Is there a bond in the 8kφ state of LiH³⁺?

An electron in ℝ³ has H = −½Δ − 3/r_A − 1/r_B in atomic units, with A and B fixed R apart. In ξ = (r_A+r_B)/R and η = (r_B−r_A)/R, the level that becomes 8k in the united atom, 8kφ, has axial angular momentum m = 3, no node in ξ and 4 nodes in η. With its energy E(R), does W = E + 3/R have a well, or dip under its limit at infinite R?

Bounds are rounded outwards (lower ones down, upper ones up), with distances after "good to" rounded up. The percentage and the limit on t come from the printed numbers, and are rounded down.

4fφ, 5gφ, 6hφ, 7iφ and 8kφ never cross, so at large R they end at −9/32 (n = 4 on A), −9/50 (n = 5 on A), −1/8 (n = 6 on A), −9/98 (n = 7 on A) and −9/128 (n = 8 on A), 8kφ with parabolic numbers n₁ = 0, n₂ = 4. There W ≈ −9/128 + 2/R − 16/R² − 352/(3R³) (uncertified), which repels at long range through the charges 1 and 2 of the fragments.

With E = −2p²/R², 2r_Ar_B(H−E) is the sum of X = −∂(ξ²−1)∂ + 9/(ξ²−1) + p²(ξ²−1) − 4Rξ on ξ > 1 and Y = −∂(1−η²)∂ + 9/(1−η²) + p²(1−η²) − 2Rη on |η| < 1. X's lowest eigenvalue α and Y's fifth β grow with p and cancel at the level, so 8kφ lies above a trial energy exactly when α + β > 0 there. On Laguerre and Legendre series, X and Y are diagonal plus a sum of squares. Dropping the squares beyond a cut gives exact floors under α and β, and zeroing the coefficients beyond it gives ceilings. At R = 46, cuts at N Laguerre and L Legendre terms give:
N | L | W ≥ | W ≤ | above −9/128?
2 | 6 | −0.2150 | −0.0233 | undecided
2 | 8 | −0.1347 | −0.0303 | undecided
2 | 10 | −0.0712 | −0.0333 | undecided
2 | 12 | −0.0442 | −0.0354 | yes
3 | 14 | −0.0378 | −0.0365 | yes
3 | 16 | −0.0368 | −0.0366 | yes

By the virial theorem the product RE falls as R grows, with slope −⟨−½Δ⟩. So a floor under E at R keeps W ≥ −9/128 inwards as far as (RE + 3)/(−9/128). From R = 200:
E(200) ≥ −0.0758, so RW ≥ 200×(−0.0758) + 3 = −12.16, good to 173.
E(173) ≥ −0.0767, so RW ≥ 173×(−0.0767) + 3 = −10.2691, good to 147.
E(147) ≥ −0.0779, so RW ≥ 147×(−0.0779) + 3 = −8.4513, good to 121.
E(121) ≥ −0.0798, so RW ≥ 121×(−0.0798) + 3 = −6.6558, good to 95.
E(95) ≥ −0.0828, so RW ≥ 95×(−0.0828) + 3 = −4.866, good to 70.
E(70) ≥ −0.0883, so RW ≥ 70×(−0.0883) + 3 = −3.181, good to 46.
E(46) ≥ −0.102, so RW ≥ 46×(−0.102) + 3 = −1.692, good to 25.
E(25) ≥ −0.127, so RW ≥ 25×(−0.127) + 3 = −0.175, good to 3.
E(3) ≥ −0.126, so RW ≥ 3×(−0.126) + 3 = 2.622, which isn't negative.
These 9 steps (90 ms) prove W ≥ −9/128 for all R ≤ 200. They exclude neither a well above −9/128 nor one beyond 200. The 2/R alone would allow steps of 2/(9/128) ≈ 28.4; the first is 27, and the shortest but the last 21.

At R = 46, E ≤ −0.10189 lies at least 0.0315 under −9/128, which is at least 48.3% of the repulsion 3/46. Multiplying both charges by t and dividing R by t multiplies E by t² and the repulsion by t³, so 8kφ would dip under its limit for t < 0.483.